6 repelling beads joined by 9 springs

Classical beads a to f move in a plane. Each of the springs ab, ac, ad, bc, bd, be, bf, cd, ef has the energy r²/2, and each of the 15 pairs of beads adds 1/r, r being their distance. Springs can cross. Enclose the lowest energy E₀.

Bounds are rounded outwards (lower ones down, upper ones up), the best c down, and energies in other dimensions up. Unless stated otherwise, gaps come from the printed bounds.

For any w > 0, 1/r ≥ m(w) − wr²/2 with m = (3/2)w^(1/3), and equality at w = 1/r³. Giving each pair a weight w leaves Σ m(w) plus a quadratic form in the positions, with the matrix Ω = L − L(w), where L is the springs' graph Laplacian and L(w) that of the weights. So Ω ⪰ 0 proves E₀ ≥ Σ m(w).

Equal weights. The degrees are 3, 5, 3, 3, 2, 2, and det(λ − L) = λ(λ − 1)(λ − 3)(λ − 4)²(λ − 6). Its lowest nonzero root, 1, must cover the eigenvalue 6w of L(w), so w = 0.1666 (rounded down) and E₀ ≥ 12.38.

Paths. There are 9, 6 pairs at graph distances D = 1, 2. Try w = c/D³. By Cauchy–Schwarz a pair's r² is at most D times the sum of r² along a shortest path, so it loads each spring there by c/D², shared equally among such paths. The loads, divided by c, are
be bf: 1 + 3/4 = 1.75
ab bc bd: 1 + 2/4 = 1.5
ac ad cd ef: 1
Loads up to 1 keep Ω ⪰ 0, so c ≈ 0.5714. The unrounded c gives m ≈ 1.2447, 0.6224 and E₀ ≥ 14.93. Testing Ω directly allows c = 0.6153, for 15.30.

Free weights. E is convex in the Gram matrix of the beads, so its minimum in 5 dimensions is easy to find, and its unrounded distances give the best w, here rounded down.
pairs | D | r | w | m | r in 2D
ab bc bd | 1 | 1.160 | 0.64 | 1.2927 | 1.02–1.48
ac ad cd | 1 | 0.980 | 1.06 | 1.5294 | 0.86–1.16
be bf | 1 | 1.241 | 0.523 | 1.2085 | 1.25
ef | 1 | 0.965 | 1.11 | 1.5531 | 0.96
ae af ce cf de df | 2 | 2.281 | 0.0843 | 0.6577 | 2.00–2.67
Ω has the diagonal 0.071, 2.034, 0.071, 0.071, 0.114, 0.114, and exact elimination finds only the positive pivots 0.07, 0.219, 0.006, 0.0007, 0.002. So E₀ ≥ 16.38. Weights of 14 digits (<0.01 s) give 16.39, and with the best of 150 descents in 2D,
16.39 ≤ E₀ ≤ 16.67.

Relative to the upper bound, the gap is 26% with equal weights, 10% with paths, 8.2% with the best c and 1.7% with free weights. The relaxed optimum spans 4 dimensions (numerically), with Σx² = 5.60, 0.480, 0.480, 0.466 along its principal axes. The trial has Σx² = 6.14, 1.13. Of the gap, from unrounded values, 0.1% is the quadratic form Ω, and the tangents lose 99.9%, led by the rows of ab (44.3%), ac (34.8%) and ae (20.7%). The best energies found in 1D (18.45) and in 3D (16.40) obey the same bound.